Bazley's bounds for two electrons on a sphere

Two electrons on the surface of a sphere in ℝ³ have H = −½(∇₁² + ∇₂²) + V, with V = 0.8/r along the chord r, for unit radius. For a radius of 0.8 bohr the energy is E/0.64 hartree. E is the lowest level of symmetry ¹S, whose states are functions of r alone.

Bounds are rounded outwards (lower ones down, upper ones up); a tiny safety margin can shift even round values. Gaps and other percentages come from the printed numbers.

Write the state as f(r) times the free state with orbital momenta 0 and 0. On f, H = K + V, and means ⟨…⟩ have the weight r on [0, 2]. Here Krᵏ = ¼k(k + 2) rᵏ − k² rᵏ⁻², so Kr² = −4 + 2r² and Kr⁴ = −16r² + 6r⁴. ⟨Krᵏ⟩ = 0 and ⟨r⟩ = 4/3 give ⟨r⁻¹⟩ = 1, ⟨r²⟩ = 2, ⟨r³⟩ = 16/5, ⟨r⁴⟩ = 16/3, ⟨r⁵⟩ = 64/7, ⟨r⁶⟩ = 16, ⟨r⁷⟩ = 256/9, ⟨r⁸⟩ = 256/5 and ⟨r⁹⟩ = 1024/11.

K has eigenfunctions f₀ = 1, f₁ = 1 − (1/2)r² and f₂ = 1 − (3/2)r² + (3/8)r⁴, at 0, 2 and 6, and ⟨f₁²⟩ = ⟨1 − r² + (1/4)r⁴⟩ = 1 − 2 + 4/3 = 1/3 and ⟨f₂²⟩ = ⟨1 − 3r² + 3r⁴ − (9/8)r⁶ + (9/64)r⁸⟩ = 1 − 6 + 16 − 18 + 36/5 = 1/5. If P projects on the first n, Schwarz's inequality gives Bazley's V ≥ P(PV⁻¹P)⁻¹P. K plus this smaller operator is an n × n matrix with all other levels untouched, so its levels are lower bounds. V⁻¹ = r/0.8 needs
⟨f₀|r|f₀⟩ = ⟨r⟩ = 4/3
⟨f₀|r|f₁⟩ = ⟨r − (1/2)r³⟩ = 4/3 − 8/5 = −4/15
⟨f₁|r|f₁⟩ = ⟨r − r³ + (1/4)r⁵⟩ = 4/3 − 16/5 + 16/7 = 44/105
⟨f₀|r|f₂⟩ = ⟨r − (3/2)r³ + (3/8)r⁵⟩ = 4/3 − 24/5 + 24/7 = −4/105
⟨f₁|r|f₂⟩ = ⟨r − 2r³ + (9/8)r⁵ − (3/16)r⁷⟩ = 4/3 − 32/5 + 72/7 − 16/3 = −4/35
⟨f₂|r|f₂⟩ = ⟨r − 3r³ + 3r⁵ − (9/8)r⁷ + (9/64)r⁹⟩ = 4/3 − 48/5 + 192/7 − 32 + 144/11 = 292/1155.
Normalized, V⁻¹ ≈ [[1.667, −0.5774, −0.1065], [−0.5774, 1.571, −0.5533], [−0.1065, −0.5533, 1.580]], which is inverted before rounding.
n = 1 gives the level 0.8/(4/3) ≈ 0.600 < 2, so E ≥ 0.600.
For n = 2, inverting and adding K gives [[0.6875, 0.2526], [0.2526, 2.7292]], with lowest eigenvalue 1.70835 − √(1.02085² + 0.2526²) ≈ 0.657 < 6, so E ≥ 0.656.
For n = 3, inverting and adding K gives [[0.722, 0.322, 0.161], [0.322, 2.870, 0.326], [0.161, 0.326, 6.758]], with lowest eigenvalue 0.673 < 12, so E ≥ 0.672.

From above, ⟨1/r − (1/2)r⟩ = 1 − 2/3 = 1/3 and ⟨1/r − r + (1/4)r³⟩ = 1 − 4/3 + 4/5 = 7/15 give the Ritz matrix [[0.800, 0.462], [0.462, 3.120]], with lowest eigenvalue 1.96 − √(1.16² + 0.462²) ≈ 0.711. Here are the bounds on E, with gaps relative to V's shift of this level, about 0.698.
n | lower | upper | gap
1 | 0.600 | 0.801 | 29%
2 | 0.656 | 0.712 | 8.0%
4 | 0.679 | 0.702 | 3.3%
8 | 0.6898 | 0.6991 | 1.3%
16 | 0.6943 | 0.6987 | 0.63%
32 | 0.6965 | 0.6985 | 0.29%
The last step divides the gap by 0.63/0.29 ≈ 2.2 ≈ 2^1.1, and 98% of the rest is the lower bound's, measured from the middle of the final enclosure. Even functions miss the cusp f′(0)/f(0) = 4/5. Inner projections and Rayleigh–Ritz on 4 powers of r, odd ones included (10 ms), give 0.698454956 ≤ E ≤ 0.698454981.